The equation of state of the ionic t–V model on the square lattice

Spinless fermions move on an infinite two-dimensional lattice with sites A and B in each cell. Each cell's bonds, with the far end's cell offset in brackets, are A–B, B–A(1,0), B–A(0,1), B–A(1,1). Each site has four bonds.

  H = Σ_bonds [−t T_ij + V n_i n_j] + Σ_sites ε n_i,

with T_ij = c†_i c_j + h.c. and n_i = c†_i c_i. Here t = 1 and V = 0.5; ε = 0.25 on A; ε = −0.25 on B. Let e(n) be the ground-state energy per site at n fermions per site. What do bounds on it prove about the chemical potential, the charge gap at n = 1/2 and phase separation?

Bounds are rounded outwards (lower ones down, upper ones up), and the lines' intercepts down; a tiny safety margin can shift even round values. Percentages come from the printed numbers.

Lower bounds come from Anderson's argument. In a symmetry-averaged state equivalent terms have equal means, so one cell of H − μ Σ n_i has the same mean as any cluster operator h with the same total coefficient for each type of term. That mean is at least the lowest level of h over all particle numbers. The coefficients are optimized on the sites A00 B00 A01 B01 A10 A11, and then on A00 B00 A01 B01 A02 A10 B10 A11 B11 A12 A20 A21 A22, there with T_ij and n_i n_j allowed on further pairs, in 2 s a point. Sites are named by position, so B10 is site B of cell (1,0). Upper bounds are from mean-field states or strips in matrix-product states of bond dimension up to 64. The gap between the two is given relative to the energy that the upper bound gains over uncorrelated sites, filled at random so as to minimize just the on-site terms.

At n = 1/2, with sites numbered from 1 as listed, the coefficients on six sites, at μ = 1.41, round to
  h = −2(T_12 + T_25)/2 − 1.91(T_23 + T_26)/2 − 0.09(T_34 + T_46)/2 + 0.69(n_1 n_2 + n_2 n_5)/2 + 1.38(n_2 n_3 + n_2 n_6)/2 − 0.07(n_3 n_4 + n_4 n_6)/2 − 0.43(n_1 + n_5)/2 − 0.73(n_3 + n_6)/2 − 1.68 n_2 + 0.02 n_4.
With 0, 1, 2, … fermions the lowest levels are about 0.00, −3.060, −3.079, −3.080, −3.079, −3.078, −0.82. The proved minimum gives e ≥ [−3.0796 + 1.41]/2 ≥ −0.835.

The table's other lower bounds, including all those on 13 sites, come from separate certificates that are not shown. Unless stated otherwise, what follows uses the better lower bound in each row. Each certificate holds at every density, as a line of slope μ below e(n).
n | lower bound, 6 sites | lower bound, 13 sites | upper bound | uncorrelated sites | gap | the better bound's line
1/6 | −0.669 | −0.543 | −0.496 | −0.042 | 10% | −0.186 − 2.143n
1/4 | −0.847 | −0.695 | −0.624 | −0.063 | 13% | −0.316 − 1.519n
1/3 | −0.948 | −0.791 | −0.681 | −0.083 | 18% | −0.592 − 0.597n
1/2 | −0.835 | −0.721 | −0.663 | −0.125 | 11% | −1.356 + 1.269n
2/3 | −0.571 | −0.448 | −0.348 | 0.250 | 17% | −1.834 + 2.079n
3/4 | −0.323 | −0.197 | −0.124 | 0.438 | 13% | −2.892 + 3.593n
5/6 | −0.001 | 0.126 | 0.170 | 0.625 | 9.7% | −3.355 + 4.177n
Exactly, e(0) = 0 and e(1) = 1.

Since e is convex, its slopes on either side of n lie between those of any chords to a lower and a higher density. The best chords give:
  n = 1/6: μ ≥ (−0.543 − 0)/(1/6) ≥ −3.26 and μ ≤ (−0.624 + 0.543)/(1/12) ≤ −0.97
  n = 1/4: μ ≥ (−0.695 + 0.496)/(1/12) ≥ −2.39 and μ ≤ (−0.663 + 0.695)/0.25 ≤ 0.13
  n = 1/3: μ ≥ (−0.791 + 0.496)/(1/6) ≥ −1.77 and μ ≤ (−0.663 + 0.791)/(1/6) ≤ 0.77
  n = 1/2: μ ≥ (−0.721 + 0.681)/(1/6) ≥ −0.24 and μ ≤ (−0.348 + 0.721)/(1/6) ≤ 2.24
  n = 2/3: μ ≥ (−0.448 + 0.663)/(1/6) ≥ 1.29 and μ ≤ (0.170 + 0.448)/(1/6) ≤ 3.71
  n = 3/4: μ ≥ (−0.197 + 0.663)/0.25 ≥ 1.86 and μ ≤ (0.170 + 0.197)/(1/12) ≤ 4.41
  n = 5/6: μ ≥ (0.126 + 0.124)/(1/12) ≥ 3.00 and μ ≤ (1 − 0.126)/(1/6) ≤ 5.25
The charge gap at n = 1/2, the jump of the slope, is at most 2.24 + 0.24 = 2.48. Chords cannot show that it is positive.

If two densities coexist, e is linear between them. That rules out these pairs, and any that enclose them:
  0 and 1/4: mixed with weights 1/3 and 2/3, they have energy at least −0.464, but e(1/6) ≤ −0.496;
  1/6 and 1/2: mixed with weights 1/2 and 1/2, they have energy at least −0.632, but e(1/3) ≤ −0.681;
  1/3 and 2/3: mixed with weights 1/2 and 1/2, they have energy at least −0.620, but e(1/2) ≤ −0.663;
  1/2 and 5/6: mixed with weights 1/2 and 1/2, they have energy at least −0.298, but e(2/3) ≤ −0.348;
  3/4 and 1: mixed with weights 2/3 and 1/3, they have energy at least 0.202, but e(5/6) ≤ 0.170.

At a given μ the density minimizes e − μn. A line a + sn and a trial value Φ of e − μn then require a + (s − μ)n ≤ Φ.
  At μ = −1 the state with n = 1/4 reaches −0.374, so n ≥ (−0.374 + 0.186)/(−2.143 + 1) ≥ 0.16 and n ≤ (−0.374 + 1.356)/(1.269 + 1) ≤ 0.44.
  At μ = 0.5 the state with n = 1/2 reaches −0.913, so n ≥ (−0.913 + 0.316)/(−1.519 − 0.5) ≥ 0.29 and n ≤ (−0.913 + 1.356)/(1.269 − 0.5) ≤ 0.58.
  At μ = 1.5 the state with n = 1/2 reaches −1.413, so n ≥ (−1.413 + 0.592)/(−0.597 − 1.5) ≥ 0.39 and n ≤ (−1.413 + 2.892)/(3.593 − 1.5) ≤ 0.71.
  At μ = 3 the state with n = 3/4 reaches −2.374, so n ≥ (−2.374 + 1.356)/(1.269 − 3) ≥ 0.58 and n ≤ (−2.374 + 3.355)/(4.177 − 3) ≤ 0.84.